Pairing of 30 active spin-½ atoms in shells of a 2:1 oblate trap: quasi-spin bounds

Above three frozen levels, the model keeps four levels at ε = 0, 1, 2, 3 (in model units), with room for Ω = 6, 9, 12, 16 time-reversed pairs. All 30 spin-½ atoms are paired (seniority 0). With p_j pairs in level j, and S₊ = Σ S_j₊ creating a pair in any state,
H = 2 p₂ + 4 p₃ + 6 p₄ − G S₊S₋, G = 0.04.
Bound the lowest energy E in this sector.

Bounds are rounded outwards (lower ones down, upper ones up), and the terms that go into them to the safe side. Gaps come from the printed numbers, unless stated otherwise.

The levels are quasi-spins 3, 9/2, 6, 8, with S_j₊S_j₋ = p_j(Ω_j − p_j + 1). The Fermi sea p = (6, 9, 0, 0) gives E ≤ 18 − 0.04·(6·1 + 9·1) = 17.4. The total quasi-spin is ≤ 43/2, so its Casimir gives S₊S₋ ≤ 15·29 = 435 and E ≥ 18 − 0.04·435 = 0.6. The state φ that attains 435 fills each level to 15/43, and has energy (15/43)·162 − 17.4 ≤ 39.112.

Barta. No off-diagonal element of H is positive, so E is at least the least local energy Hψ/ψ of any ψ > 0. With the amplitude Π x_j^p_j on each placement of the 15 pairs, Hψ/ψ = Σ 2ε_j p_j − G[15 + (Σ p_j/x_j)(Σ (Ω_j − p_j) x_j)]. For x = 1, 0.84, 0.2, 0.13, the five lowest of the 585 fillings p and the highest are
(6, 9, 0, 0): 18 − 0.04·(15 + 16.7143·4.48) ≥ 14.404
(6, 0, 9, 0): 36 − 0.04·(15 + 51·10.24) ≥ 14.510
(0, 0, 12, 3): 66 − 0.04·(15 + 83.077·15.25) ≥ 14.723
(0, 0, 11, 4): 68 − 0.04·(15 + 85.7693·15.32) ≥ 14.840
(0, 0, 10, 5): 70 − 0.04·(15 + 88.4616·15.39) ≥ 14.943
(0, 9, 0, 6): 54 − 0.04·(15 + 56.8682·9.7) ≥ 31.335
So E ≥ 14.404.

Two-level pieces. Write H as a sum of three pieces, each with one step of the spectrum and a share of G, so that E is at least the sum of their minima. With q pairs above level k, a piece is tridiagonal in q, for two quasi-spins that Perron–Frobenius makes maximal.
k | piece | quasi-spins | q | lowest ≥
1 | 2 q − 0.0004 S₊S₋ | 3, 37/2 | 9 to 15 | 17.8930
2 | 2 q − 0.0332 S₊S₋ | 15/2, 14 | 0 to 15 | −1.8526
3 | 2 q − 0.0064 S₊S₋ | 27/2, 8 | 0 to 15 | −1.3155
Piece 1 has diagonal (17.8932, 19.884, 21.8764, 23.8704, 25.866, 27.8632, 29.862) and off-diagonal −0.0004·(√1680, √2970, √3744, √3900, √3360, √2070). Shifted by −17.8930, its pivots are 0.000200, 0.647, 3.98, 5.98, 7.97, 9.97, 12 > 0.
Summing all three, E ≥ 14.724.

Pair vibrations (RPA). Close the lowest two levels, with 15 pairs and energy 18. Let b = S_j₋/√Ω_j above and S_j₊/√Ω_j below. Then b†b is at most the number of excitations and [b, b†] ≤ 1, so Bogoliubov's sum of squares for true bosons, if stable, still bounds H from below. Give the bosons the coupling 0.0355, and bound the other 0.0045 of G by the Casimir. The modes solve
6/z + 9/(z − 2) + 12/(4 − z) + 16/(6 − z) = 1/0.0355.
At z = 2.8686 the left side is at most 2.09162 + 10.36151 + 10.60633 + 5.10954 < 1/0.0355, so this chemical potential is stable, and the roots below that are ≤ 0.22 and 2.8686. Their shifts from the closed levels give the zero-point energy, so E ≥ 18 − (0.22 − 0) − (2.8686 − 2) − 0.0045·435 ≥ 14.953.

Cauchy–Schwarz. With weights w = 0.19, 0.34, 0.28, 0.19 of sum 1, S₊S₋ ≤ Σ S_j₊S_j₋/w_j, so H ≥ Σ f_j(p_j) with convex f_j:
f₁ = −(0.04/0.19) p(7 − p), increments −1.263, −0.842, −0.421, 0, 0.421, 0.842
f₂ = 2 p − (0.04/0.34) p(10 − p), increments 0.941, 1.176, 1.412, 1.647, …, 2.824
f₃ = 4 p − (0.04/0.28) p(13 − p), increments 2.286, 2.571, 2.857, 3.143, …, 5.429
f₄ = 6 p − (0.04/0.19) p(17 − p), increments 2.632, 3.053, 3.474, 3.895, …, 8.947
The 15 smallest increments end at 2.571 (next: 2.588) and give p = (6, 7, 2, 0), so E ≥ −1.2632 + 11.5294 + 4.8571 + 0 ≥ 15.123.

The projected BCS state (S₁₊ + 0.42 S₂₊ + 0.029 S₃₊ + 0.013 S₄₊)¹⁵|0⟩/15! has a squared norm of about 3.06×10⁻⁷, the t¹⁵ coefficient of (1 + t)⁶ (1 + 0.1764 t)⁹ (1 + 0.000841 t)¹² (1 + 0.000169 t)¹⁶. It has ⟨p⟩ ≈ 5.94, 8.53, 0.416, 0.113 and, from unrounded values, Σ 2ε_j⟨p_j⟩ ≤ 19.39867 and ⟨S₊S₋⟩ ≥ 61.95851, so E ≤ 19.39867 − 0.04·61.95851 ≤ 16.9204. Barta's least and greatest local energies Hψ/ψ for a converged ψ > 0 (585 components, 20 ms) give 16.8598 ≤ E ≤ 16.8599, with ⟨p⟩ ≈ 5.93, 8.43, 0.504, 0.138. That upper bound is a gain of 0.5401 on the sea, of which this projected state misses 11%.

The column G = 0.04 gives the gap from each lower bound above to 16.8599, as a share of that gain. The other two use their own gains, and retuned, unrounded bounds.
method | G = 0.01 | G = 0.04 | G = 0.16 | time
Casimir | 29235% | 3011% | 90% | <1 ms
Barta | 1131% | 455% | 7.7% | 60 ms
two-level pieces | 89% | 395% | 9.4% | 60 ms
bosons | 0.98% | 353% | 49% | 50 ms
Cauchy–Schwarz | 1173% | 322% | 22% | 40 ms